Temple and Schur bounds for Cu₄ as a cubane

All 4 sites are Cu²⁺ (s = 1/2). H = Σ J Sᵢ·Sⱼ over 6 bonds (model values, cm⁻¹):
J = 60 on 1–2
J = 25 on 3–4
J = 22 on 1–3
J = 20 on 1–4, 2–3, 2–4
Bound E(S), the lowest energy of total spin S, and find the ground state's spin.

Bounds are rounded outwards (lower ones down, upper ones up), and the terms of Schur's sum are rounded up. Errors and differences come from the printed numbers.

With S(…) summing spins, H is H₀ = 60 S₁·S₂ + 25 S₃·S₄ + 20 S(1,2)·S(3,4) plus V = 2 S₁·S₃. If S(1,2) and S(3,4) have spins a and b, H₀ has Kambe's levels ε = 20 a(a+1) + 2.5 b(b+1) + 10 S(S+1) − 63.75. Also 2 S₁·S₃ ≥ −2×(1/2)×(1/2 + 1) = −1.5.

By Weyl, a sector's nth level is at least its nth ε − 1.5; ρ is this bound for n = 2. Its first Kambe state has ⟨H⟩ = η ≥ E, where each bond of V adds J × projection factors × the dot product of the groups it joins. V's squared elements w to other states follow from 6j symbols, and only nonzero ones are listed. Temple gives E ≥ η − Σw/(ρ − η) if η < ρ. The Schur complement gives E ≥ L if L < ρ and Σ w/(ε − 1.5 − L) ≤ η − L.

S = 1, 3 multiplets: (a, b) = (0, 1) at ε = −38.75, (1, 0) at −3.75, (1, 1) at 1.25.
  η = −38.75 + 0 = −38.75, and ρ = −5.25.
  To (1, 0) at −3.75: w = 2²×1/16 = 0.25
  To (1, 1) at 1.25: w = 2²×1/8 = 0.5
  Temple: E ≥ −38.75 − 0.75/33.5 ≥ −38.7724.
  Schur: L = −38.77044 works, as 0.25/33.52044 + 0.5/38.52044 ≤ 0.007459 + 0.012981 = 0.02044 ≤ 0.02044.

S = 0, 2 multiplets: (a, b) = (0, 0) at ε = −63.75, (1, 1) at −18.75.
  η = −63.75 + 0 = −63.75, and ρ = −20.25.
  To (1, 1) at −18.75: w = 2²×3/16 = 0.75
  Temple: E ≥ −63.75 − 0.75/43.5 ≥ −63.7673.
  Schur: L = −63.7673 works, as 0.75/43.5173 ≤ 0.01724 ≤ 0.0173.

Diagonalization certifies −38.77016 ≤ E(1) ≤ −38.77015. Errors from that upper end, relative to η − E ≈ −38.75 + 38.77015 = 0.02015, with Schur and Ritz keeping the lowest Kambe states exactly:
  Weyl: ≥ −40.25 (7344%)
  Temple: ≥ −38.7724 (11%)
  1 state: ≥ −38.77044 (1.4%), ≤ −38.75 (100%)
  2 states: ≥ −38.77050 (1.7%), ≤ −38.7571 (65%)
Schur's bound holds at every size, but need not rise with it.
With the true second level, about −3.848, in place of ρ, Temple's formula would give −38.75 − 0.75/34.902 ≈ −38.7715, an error of 6.7%.

For other spins Weyl gives E(2) ≥ 39.75 from (1, 1). So S = 0 is lowest, by between −38.77016 + 63.75 = 24.97984 and −38.77015 + 63.7673 = 24.99715 cm⁻¹.